A one-dimensional cluster A₃BC with contact forces

The real line holds three bosons A of mass 3, one particle B of mass 1 and a fixed centre C. H = Σpᵢ²/2mᵢ + Σgᵢⱼδ(xᵢ − xⱼ) over ten pairs (ħ = 1), where g(AA) = −2, g(AB) = −1, g(AC) = −1 and g(BC) = 2. Is A₃BC stable, and where is the bottom E of its spectrum?

Decimal bounds, including those on the margin of stability, are rounded outwards (lower ones down, upper ones up). Percentages come from the printed bounds.

A pair of reduced mass μ has the cusp exp(−κ|x|), with κ = −μg: κ(AA) = 2 × 3/2 = 3, κ(AB) = 1 × 3/4 = 3/4, κ(AC) = 1 × 3 = 3 and κ(BC) = −2 × 1 = −2. So A₂ is bound at −½ × 3 × 2 = −3, AB is bound at −½ × 3/4 × 1 = −3/8 and AC is bound at −½ × 3 × 1 = −3/2.

Share each particle's kinetic energy equally among its attractive pairs (four for A, three for B), which then have reduced masses μ(AA) = 6, μ(AB) = 12/5 and μ(AC) = 12. Dropping the BC repulsion leaves E ≥ −Σμg²/2 = −288/5 = −57.6000.

Barta: E is at least the least Hψ/ψ of any positive ψ. The product ψ of the ten cusps cancels every δ, and decays in each gap at the rate a = Σκ of the pairs spanning it. With vᵢ = −∂ᵢ ln ψ/mᵢ, the ten orderings up to reflection have
ordering | a | v | Hψ/ψ = −Σ½mv² | probability, rounded to sum to 1
AAABC | 39/4, 27/2, 45/4, 7 | −13/4, −5/4, 3/4, 17/4, 0 | −449/16 | 0.0054
AAACB | 39/4, 27/2, 45/4, 1/4 | −13/4, −5/4, 3/4, 0, 1/4 | −305/16 | 0.1530
AABAC | 39/4, 27/2, 43/4, 7 | −13/4, −5/4, 11/4, 5/4, 0 | −389/16 | 0.0057
AABCA | 39/4, 27/2, 43/4, 39/4 | −13/4, −5/4, 11/4, 0, 13/4 | −605/16 | 0.0041
AACAB | 39/4, 27/2, 17/2, 1/4 | −13/4, −5/4, 0, 11/4, 1/4 | −473/16 | 0.2025
AACBA | 39/4, 27/2, 17/2, 39/4 | −13/4, −5/4, 0, −5/4, 13/4 | −557/16 | 0.0052
ABAAC | 39/4, 17/2, 43/4, 7 | −13/4, 5/4, −3/4, 5/4, 0 | −317/16 | 0.0091
ABACA | 39/4, 17/2, 43/4, 39/4 | −13/4, 5/4, −3/4, 0, 13/4 | −533/16 | 0.0065
ACAAB | 39/4, 43/4, 17/2, 1/4 | −13/4, 0, 3/4, 11/4, 1/4 | −449/16 | 0.2543
BAAAC | 1/4, 17/2, 43/4, 7 | −1/4, −11/4, −3/4, 5/4, 0 | −233/16 | 0.3542
The least value, in AABCA, proves E ≥ −605/16 = −37.8125. The probabilities go as 1/Πa, and averaging with their unrounded values gives E ≤ −22.2209.

The v need not be a gradient. Squaring ∂ᵢ + mᵢvᵢ proves E ≥ −max Σ½mv² whenever the separation speeds of two neighbours, before and after their exchange, add up to at least −2g: 4 for AA, 2 for AB, 2 for AC and −4 for BC. The centre C keeps v = 0. The optimum rounds to this, with v reversed and negated in mirror images.
ordering | v | Σ½mv²
AAABC | −2.72, −0.72, 1.28, 4.49, 0 | 24.41285
AAACB | −3.65, −1.65, 0.35, 0, 0.49 | 24.3713
AABAC | −3.59, −1.59, 1.54, 0.33, 0 | 24.47345
AABCA | −2.7, −0.7, 3.01, 0, 2.33 | 24.3434
AACAB | −3.06, −1.06, 0, 2.35, 0.95 | 24.4658
AACBA | −3.02, −1.02, 0, −0.99, 2.41 | 24.4434
ABAAC | −3.74, −0.26, −1.39, 0.61, 0 | 24.4715
ABACA | −2.89, 0.73, −0.98, 0, 2.61 | 24.45335
ACAAB | −2.48, 0, 0.94, 2.94, 1.32 | 24.3876
BAAAC | −2.04, −3.52, −1.52, 0.48, 0 | 24.4776
In AACAB, for instance, AA has 2 × 2 = 4, AC has 1.06 + 0.94 = 2 with ACAAB, CA has 2.35 − 0.35 = 2 with AAACB and AB has −1.4 + 3.4 = 2 with AACBA. Hence E ≥ −24.4776.

For an upper bound, let the rate in a gap depend freely on the two groups that it separates: a = 9.3 for A–A₂BC, 0.98 for B–A₃C, 10.9 for C–A₃B, 13.6 for A₂–ABC, 9.3 for AB–A₂C, 12.6 for AC–A₂B and 12.9 for BC–A₃.
ordering | probability, rounded to sum to 1 | v | Σ½mv² | contacts Σga
AAABC | 0.0153 | −3.1, −43/30, 7/30, 2, 0 | 19.58 | −18.6 − 27.2 − 12.9 + 21.8 = −36.9
AAACB | 0.1698 | −3.1, −43/30, 7/30, 0, 0.98 | 18.06 | −18.6 − 27.2 − 12.9 + 1.96 = −56.74
AABAC | 0.0156 | −3.1, −43/30, 1, 17/30, 0 | 18.48 | −18.6 − 13.6 − 12.6 − 10.9 = −55.7
AABCA | 0.0183 | −3.1, −43/30, 1, 0, 3.1 | 32.41 | −18.6 − 13.6 + 25.2 − 9.3 = −16.3
AACAB | 0.2355 | −3.1, −43/30, 0, 208/75, 0.98 | 29.51 | −18.6 − 13.6 − 9.3 − 0.98 = −42.48
AACBA | 0.0248 | −3.1, −43/30, 0, 0, 3.1 | 31.91 | −18.6 − 13.6 + 18.6 − 9.3 = −22.9
ABAAC | 0.0228 | −3.1, 0, −1.1, 17/30, 0 | 16.71 | −9.3 − 9.3 − 25.2 − 10.9 = −54.7
ABACA | 0.0268 | −3.1, 0, −1.1, 0, 3.1 | 30.65 | −9.3 − 9.3 − 12.6 − 9.3 = −40.5
ACAAB | 0.2542 | −3.1, 0, 1.1, 208/75, 0.98 | 28.25 | −9.3 − 12.6 − 18.6 − 0.98 = −41.48
BAAAC | 0.2169 | −0.98, −208/75, −1.1, 17/30, 0 | 14.31 | −0.98 − 18.6 − 25.2 − 10.9 = −55.68
The unrounded entries give E ≤ −23.4150, and sums of 3, 8 and 24 such functions, with identical particles told apart and then symmetrized, give −23.6218, −23.7714 and −23.8816 (4.3 s).

Against E ≤ −23.8816, relative gaps are 141% for shared kinetic energy, 58% for Barta and 2.3% for the unrounded v, whose bound is −24.4258 (40 ms). Dropping the BC repulsion lowers that to −26.924. Uncertified, the optimum's multipliers (and the trial state) give probability 0.277 (0.264) to AACAB, 0.264 (0.264) to ACAAB and 0.149 (0.175) to AAACB, the trial state's three likeliest orderings, while ⟨δ⟩ is 4.92 (4.86) for AA, 1.12 (0.95) for AB, 5.72 (5.72) for AC and 0.60 (0.74) for BC.

The same bound on the fragments gives thresholds of at least −23.6001 for B + A₃C, at least −15.0043 for C + A₃B, −12 for BC + A₃, at least −8.7084 for AB + A₂C, at least −8.6875 for A + A₂BC, at least −5.8766 for AC + A₂B and at least −4.6765 for A₂ + ABC. So A₃BC is stable, by at least 0.2815, or about 1.2% of |E|.